Stark shift of singlet CCl₂ at 150 kV/cm

Treat singlet CCl₂ as a rigid rotor with principal axes a, b and c, ignoring nuclear spin. Its calculated dipole (B3LYP/def2-TZVPPD) is 1.07 D along the b axis. With no angular momentum about the field, a state is a function of the field's direction n = (x, y, z) in the frame (a, b, c). In GHz, with its rounded rotational constants, a coupling of 0.5034 per D·kV/cm and L = −i n×∇ on the unit sphere,

H = 50 L_x² + 3.63 L_y² + 3.39 L_z² − 80.8y.

Bound its lowest eigenvalue E, and how well 150 kV/cm orients the dipole. All claims are about this model, not about experiment.

Bounds, including derived ones and any figure marked "at least", are rounded outwards (lower ones down, upper ones up). Gaps and percentages come from the printed bounds.

The field term alone gives E ≥ −80.8. To use the kinetic energy, take Barta's bound E ≥ min Hψ/ψ with ψ = exp(k·n). The linear part of this local energy is (53.39k_y − 80.8)y, when k_x = k_z = 0, and the rest is −50(n×k)_x² − 3.63(n×k)_y² − 3.39(n×k)_z². Cancelling the linear part, with k ≈ (0, 1.51, 0), proves E ≥ −114.6, worse than before. The better choice k = (0, 0.76, 0) has

Hψ/ψ ≈ −40.22y − 1.96x² − 28.88z².

Add 28.9(x² + y² + z² − 1), which is zero, and complete the squares:

26.94x² + 28.9(y − 0.6959)² + 0.02z² − 42.9.

Done in exact fractions, this gives E ≥ −42.9.

From above, k = (0, 1.1, 0) has |⟨n⟩| = coth 2|k| − 1/(2|k|) = 0.57031, with |k| = 1.1000, and energy (0.57031/1.1000)(26.695·1.1² − 80.8·1.1). Hence E ≤ −29.3.

For a convergent ladder, keep the spherical harmonics up to J, and within the rest replace the field term by its minimum, −80.8. That lowers H and leaves only shell J + 1 coupled; higher shells lie above 3.39(J + 2)(J + 3) − 80.8. At J = 0 the coupled levels solve E = −80.8²/[3(−27.41 − E)], the rest of shell 1 lies at −73.78 and −27.17, and the bound is the least of all these.

J | lower | Ritz (upper) | gap/|E| | time
0 | −74 | 0 | 234% | 4 ms
1 | −66 | −27 | 123% | 4 ms
2 | −46 | −30 | 51% | 6 ms
3 | −31.93 | −31.59 | 1.1% | 6 ms
4 | −31.6631 | −31.6554 | 0.024% | 7 ms
5 | −31.65975 | −31.65950 | 0.00079% | 8 ms
6 | −31.659650 | −31.659644 | 1.9×10⁻⁵% | 10 ms
7 | −31.659649 | −31.659647 | 6.3×10⁻⁶% | 10 ms

So the exponentials miss E by 36% from below and 7.5% from above, and the ladder passes them at J = 3 and J = 2. Second-order perturbation theory, −(80.8²/53.39)/3 = −40.76, is too low by at least 9.1. Harmonic libration about the field, with quanta 23.41 and 89.89, gives half their sum less 80.8, or −24.15, too high by at least 7.5.

E is concave in the field, and its slope against the relative field is −80.8⟨cos⟩, for the angle between dipole and field. At 148.5 and 151.5 kV/cm it is at least −31.1522 and −32.169, against at most −31.6596 midway. So (−31.1522 + 31.6596)/0.01 ≤ 80.8⟨cos⟩ ≤ (−31.6596 + 32.169)/0.01, and for singlet CCl₂ ⟨cos⟩ lies in [0.6279, 0.6305]. The next eigenvalue of this H, 7.02 above E without a field, lies in [−13.35041, −13.35039] by the last row's matrices, which is 18.3092 to 18.3093 above it.

Gaps and ratios use the printed bounds unless stated. Intermediate decimals and uncertified values are each rounded from full precision. The comparisons with E use the table's best bounds, which are tighter than the worked exponentials'.